Ground-state bootstrap of a triangle of double wells

On the whole of ℝ³, with ħ = 1, H = 0.25p_x² + 0.5p_y² + 0.5p_z² + V and
  V = −(x² + y² + z²) + 0.5(x⁴ + y⁴ + z⁴) + [(x² − y²)² + (x² − z²)² + (y² − z²)²].
Bound the ground energy E₀ on both sides.

Bounds, including derived ones, are rounded outwards (lower ones down, upper ones up). Widths and growth factors come from the printed numbers, and keep two significant digits.

Expanded, V = 2.5x⁴ − 2x²y² − 2x²z² + 2.5y⁴ − 2y²z² + 2.5z⁴ − x² − y² − z². The ground state is invariant under z → −z, y → −y, x → −x and (y, z) → (z, y). The partial derivatives of V are
  V_x = 10x³ − 4xy² − 4xz² − 2x
  V_y = −4x²y + 10y³ − 4yz² − 2y
  V_z = −4x²z − 4y²z + 10z³ − 2z
Stationarity, ⟨[H, O]⟩ = 0, gives
  O = xp_x: ⟨p_x²⟩ = 20⟨x⁴⟩ − 8⟨x²y²⟩ − 8⟨x²z²⟩ − 4⟨x²⟩
  O = yp_y: ⟨p_y²⟩ = −4⟨x²y²⟩ + 10⟨y⁴⟩ − 4⟨y²z²⟩ − 2⟨y²⟩
So E₀ = ⟨ε⟩, with ε = 7.5x⁴ − 6x²y² − 6x²z² + 7.5y⁴ − 6y²z² + 7.5z⁴ − 2x² − 2y² − 2z².

Every state has ⟨O†O⟩ ≥ 0, and the ground state also has ⟨O†[H, O]⟩ ≥ 0, as O cannot lower its energy. For O = ∂_x + W, with a polynomial W, these are ⟨P⟩ ≥ 0 and ⟨N⟩ ≥ 0, where
  P = 2xV_x + W² − W_x, N = ½V_xx − 2WV_x + 0.25W_x² + 0.5W_y² + 0.5W_z², and likewise in the other variables, with their own ⟨p²⟩ from above as the first term of P.

From below:
  O = ∂_x + 0.5x: P₁ = 20x⁴ − 8x²y² − 8x²z² − 3.75x² − 0.5
  O = ∂_y + 0.5y: P₂ = −4x²y² + 10y⁴ − 4y²z² − 1.75y² − 0.5
  O = ∂_z + 0.5z: P₃ = −4x²z² − 4y²z² + 10z⁴ − 1.75z² − 0.5
  ε − 0.25P₁ − 0.5P₂ − 0.5P₃ = 2.5x⁴ − 2x²y² − 2x²z² + 2.5y⁴ − 2y²z² + 2.5z⁴ − 1.0625x² − 1.125y² − 1.125z² + 0.625
This equals −1.3 + vᵀGv, where the positive pivots of G's Gaussian elimination show that it is a sum of squares:
  v = (z², y², x², 1), G = [2.5, −1, −1, −0.5625; −1, 2.5, −1, −0.5625; −1, −1, 2.5, −0.53125; −0.5625, −0.5625, −0.53125, 1.925], pivots ≈ 2.5, 2.1, 1.2, 0.096
Hence E₀ ≥ −1.3.

From above:
  O = ∂_x + 8.5x: N₄ = −170x⁴ + 68x²y² + 68x²z² + 49x² − 2y² − 2z² + 17.0625
  O = ∂_y + 6.1y: N₅ = 48.8x²y² − 122y⁴ + 48.8y²z² − 2x² + 39.4y² − 2z² + 17.605
  O = ∂_z + 6.1z: N₆ = 48.8x²z² + 48.8y²z² − 122z⁴ − 2x² − 2y² + 39.4z² + 17.605
  −ε − 0.046N₄ − 0.065N₅ − 0.065N₆ = 0.32x⁴ − 0.3x²y² − 0.3x²z² + 0.43y⁴ − 0.344y²z² + 0.43z⁴ + 0.006x² − 0.339y² − 0.339z² − 3.073525
This equals −3.6 + vᵀGv:
  v = (z², y², x², 1), G = [0.43, −0.172, −0.15, −0.1695; −0.172, 0.43, −0.15, −0.1695; −0.15, −0.15, 0.32, 0.003; −0.1695, −0.1695, 0.003, 0.526475], pivots ≈ 0.43, 0.36, 0.15, 0.045
Hence E₀ ≤ 3.6.

Give weight 1 to x, y and z and weight 2 to each momentum. Both conditions, for all O up to a total weight, and stationarity, for products of two such O, form a semidefinite program in the moments. Its least and greatest ⟨H⟩ bound E₀, and its duals are checked exactly. The width between the bounds is relative to the zero-point energy, E₀ − min V ≈ 2.83.

constraints | free moments | lower | upper | width | seconds
⟨V⟩ with position moments only | 6 | −1.5001 | none | — | 0.04
weight 2, without ⟨O†[H, O]⟩ ≥ 0 | 6 | −1.21 | none | — | 0.06
weight 2 (13 operators) | 6 | −1.21 | 3.53 | 1.7 | 0.1
weight 3 (32 operators) | 14 | 1.270 | 2.08 | 0.29 | 0.2
weight 4 (71 operators) | 27 | 1.3235 | 1.403 | 0.028 | 0.5
weight 5 (140 operators) | 49 | 1.326033 | 1.3278 | 6.2×10⁻⁴ | 1
weight 6 (259 operators) | 81 | 1.3261283 | 1.326151 | 8.0×10⁻⁶ | 6
weight 7 (448 operators) | 131 | 1.32613166 | 1.32613197 | 1.1×10⁻⁷ | 37

Trial states give E₀ ≤ 1.356 (Hartree product) and E₀ ≤ 1.32613193 (24 oscillator states a variable). The bootstrap's upper bound passes the first at weight 5.

With constraints left out at weight 5, each bound's distance from the opposite end of the best interval, [1.32613166, 1.32613193], grows by the factor in brackets:

restriction | lower | upper
momenta appear in no product | 1.267 (×600) | 2.94 (×970)
no O above weight 2 mixes variables | 1.297 (×290) | 1.68 (×210)
no O above weight 2 mixes three variables | 1.32590 (×2.3) | 1.3287 (×1.5)
⟨O†[H, O]⟩ ≥ 0 only to weight 4, stationarity kept | 1.3235 (×27) | 1.403 (×46)
no O of weight 5 acts on x | 1.3246 (×15) | 1.363 (×22)

The same constraints bound other means. The further columns are uncertified.

mean of | certified at weight 5 | a loose optimum at weight 2, without ⟨O†[H, O]⟩ ≥ 0 | Hartree product state
x² | [0.28338, 0.28427] | 1.083 | 0.27
y² | [0.30950, 0.31006] | 1.09 | 0.30
x²y² | [0.10012, 0.10082] | 1.18 | 0.081
y²z² | [0.10844, 0.10910] | 1.19 | 0.089
x⁴ | [0.19026, 0.19112] | 1.173 | 0.17
p_x² | [1.0693, 1.0736] | 0.23 | 1.08

The loose optimum has ⟨x⁴⟩/⟨x²⟩² = 1.00, as if |x| took a single value, while the true ratio is in [2.354, 2.380]. O = x − 0.2x³ + 0.05xy² + 0.05xz² has zero mean, ⟨O[H, O]⟩ ≤ 0.1961 and ⟨O²⟩ ≥ 0.2323, so E₁ − E₀ ≤ 0.845 (diagonalization gives 0.837). The variance of y is at least 0.309, so the dipole sum rule makes its polarizability at least 4 × 0.309² ≥ 0.381.